Local energies for the spin-1 XXZ model on a graph of five sites and seven bonds

The bonds ⟨ij⟩ are 1–2, 1–3, 1–4, 2–3, 2–4, 3–4, 4–5. H = Σ J [Δ SᵢᶻSⱼᶻ − SᵢˣSⱼˣ − SᵢʸSⱼʸ], in the sector whose total Sᶻ is N below its maximum. Enclose the lowest eigenvalue E₀ for
  (a) N = 5; J = 2; Δ = 1
  (b) N = 5; J = 4 on 4–5, 6 on 1–2, 1–3, 2–3 and 2 elsewhere; Δ = 0

Bounds are rounded outwards (lower ones down, upper ones up). Percentages come from the rounded numbers as printed.

(a) Label each site by its number m of steps down from Sᶻ = 1, and write each coefficient as ψ times the root of the product of the binomial coefficients C(2, m). No off-diagonal element is positive, so by Perron–Frobenius some ground state is nonnegative and has every symmetry. Up to the site permutations (1 2 3) and (1 2), and flipping all spins, the amplitudes (with their weights) are ψ₁ on 22100 (12), ψ₂ on 22010 (12), ψ₃ on 22001 (12), ψ₄ on 21110 (48), ψ₅ on 21101 (48), ψ₆ on 21020 (24), ψ₇ on 21011 (48), ψ₈ on 11120 (16), ψ₉ on 11111 (32). The weight w counts the configurations that share an amplitude, times that product. H is symmetric for the squared norm Σ wψ², and ⟨H⟩ = Σ wψ(Hψ)/Σ wψ². On the amplitudes, H acts as
  (Hψ)₁ = −4ψ₁ − 2ψ₂ − 8ψ₄
  (Hψ)₂ = −2ψ₁ − 2ψ₂ − 2ψ₃ − 8ψ₄ − 4ψ₆
  (Hψ)₃ = −2ψ₂ − 4ψ₃ − 8ψ₅ − 8ψ₇
  (Hψ)₄ = −2ψ₁ − 2ψ₂ − 4ψ₄ − 2ψ₅ − 2ψ₆ − 2ψ₈
  (Hψ)₅ = −2ψ₃ − 2ψ₄ − 6ψ₅ − 4ψ₇ − 4ψ₉
  (Hψ)₆ = −2ψ₂ − 4ψ₄ − 8ψ₆ − 4ψ₇ − 4ψ₈
  (Hψ)₇ = −2ψ₃ − 4ψ₅ − 2ψ₆ − 6ψ₇ − 4ψ₉
  (Hψ)₈ = −6ψ₄ − 6ψ₆ − 2ψ₈ − 4ψ₉
  (Hψ)₉ = −6ψ₅ − 6ψ₇ − 2ψ₈
The row sums are −14, −18, −22, −14, −18, −22, −18, −18, −14, so E₀ ≥ −22 (Gershgorin).

For any positive ψ, the lowest level is a weighted average of the entry-by-entry ratios Hψ/ψ, as the overlap of ψ with that nonnegative ground state shows. So the least ratio is a lower bound (Barta), while ⟨H⟩ is an upper bound. ψ = (3, 4, 5, 3, 4, 5, 4, 4, 3) gives Hψ = (−44, −68, −92, −52, −68, −92, −72, −68, −56), with ratios of about −14.67, −17, −18.4, −17.33, −17, −18.4, −18, −17, −18.67. The least gives E₀ ≥ −56/3 ≥ −18.6667, and ⟨H⟩ = (−1584 − 3264 − 5520 − 7488 − 13056 − 11040 − 13824 − 4352 − 5376)/(108 + 192 + 300 + 432 + 768 + 600 + 768 + 256 + 288) = −2047/116 ≤ −17.6465.

ψ = (7, 11, 15, 8, 11, 15, 12, 11, 9) gives Hψ = (−114, −190, −266, −142, −196, −266, −212, −196, −160), with ratios of about −16.29, −17.27, −17.73, −17.75, −17.82, −17.73, −17.67, −17.82, −17.78. The least gives E₀ ≥ −196/11 ≥ −17.8182, and ⟨H⟩ = (−9576 − 25080 − 47880 − 54528 − 103488 − 95760 − 122112 − 34496 − 46080)/(588 + 1452 + 2700 + 3072 + 5808 + 5400 + 6912 + 1936 + 2592) ≤ −17.6953.

Hence −17.8182 ≤ E₀ ≤ −17.6953, a gap of 0.90% of the trial energy's depth below the best unsymmetrized configuration (at −4). Numerically (uncertified) E₀ ≈ −17.7000, so the lower bound has 96% of the slack.

(b) Now
  (Hψ)₁ = −12ψ₁ − 2ψ₂ − 8ψ₄
  (Hψ)₂ = −2ψ₁ − 4ψ₃ − 24ψ₄ − 4ψ₆
  (Hψ)₃ = −4ψ₂ − 24ψ₅ − 8ψ₇
  (Hψ)₄ = −2ψ₁ − 6ψ₂ − 12ψ₄ − 4ψ₅ − 2ψ₆ − 2ψ₈
  (Hψ)₅ = −6ψ₃ − 4ψ₄ − 12ψ₅ − 4ψ₇ − 4ψ₉
  (Hψ)₆ = −2ψ₂ − 4ψ₄ − 12ψ₆ − 8ψ₇ − 12ψ₈
  (Hψ)₇ = −2ψ₃ − 4ψ₅ − 4ψ₆ − 12ψ₇ − 12ψ₉
  (Hψ)₈ = −6ψ₄ − 18ψ₆ − 8ψ₉
  (Hψ)₉ = −6ψ₅ − 18ψ₇ − 4ψ₈
The row sums are −22, −34, −36, −28, −30, −38, −34, −32, −28, so E₀ ≥ −38.

ψ = (2, 5, 5, 4, 4, 6, 5, 5, 4) gives Hψ = (−66, −144, −156, −120, −130, −198, −158, −164, −134), with ratios −33, −28.8, −31.2, −30, −32.5, −33, −31.6, −32.8, −33.5. The least gives E₀ ≥ −67/2 = −33.5, and ⟨H⟩ = (−1584 − 8640 − 9360 − 23040 − 24960 − 28512 − 37920 − 13120 − 17152)/(48 + 300 + 300 + 768 + 768 + 864 + 1200 + 400 + 512) ≤ −31.8387.

ψ = (5, 11, 12, 9, 10, 17, 13, 14, 11) gives Hψ = (−154, −342, −388, −286, −324, −534, −420, −448, −350), with ratios of about −30.8, −31.09, −32.33, −31.78, −32.4, −31.41, −32.31, −32, −31.82. The least gives E₀ ≥ −162/5 = −32.4, and ⟨H⟩ = (−9240 − 45144 − 55872 − 123552 − 155520 − 217872 − 262080 − 100352 − 123200)/(300 + 1452 + 1728 + 3888 + 4800 + 6936 + 8112 + 3136 + 3872) ≤ −31.9317.

Hence −32.4 ≤ E₀ ≤ −31.9317, a gap of 1.5% of the trial energy's depth below the best unsymmetrized configuration (at 0). Numerically E₀ ≈ −31.9448, so the lower bound has 97% of the slack.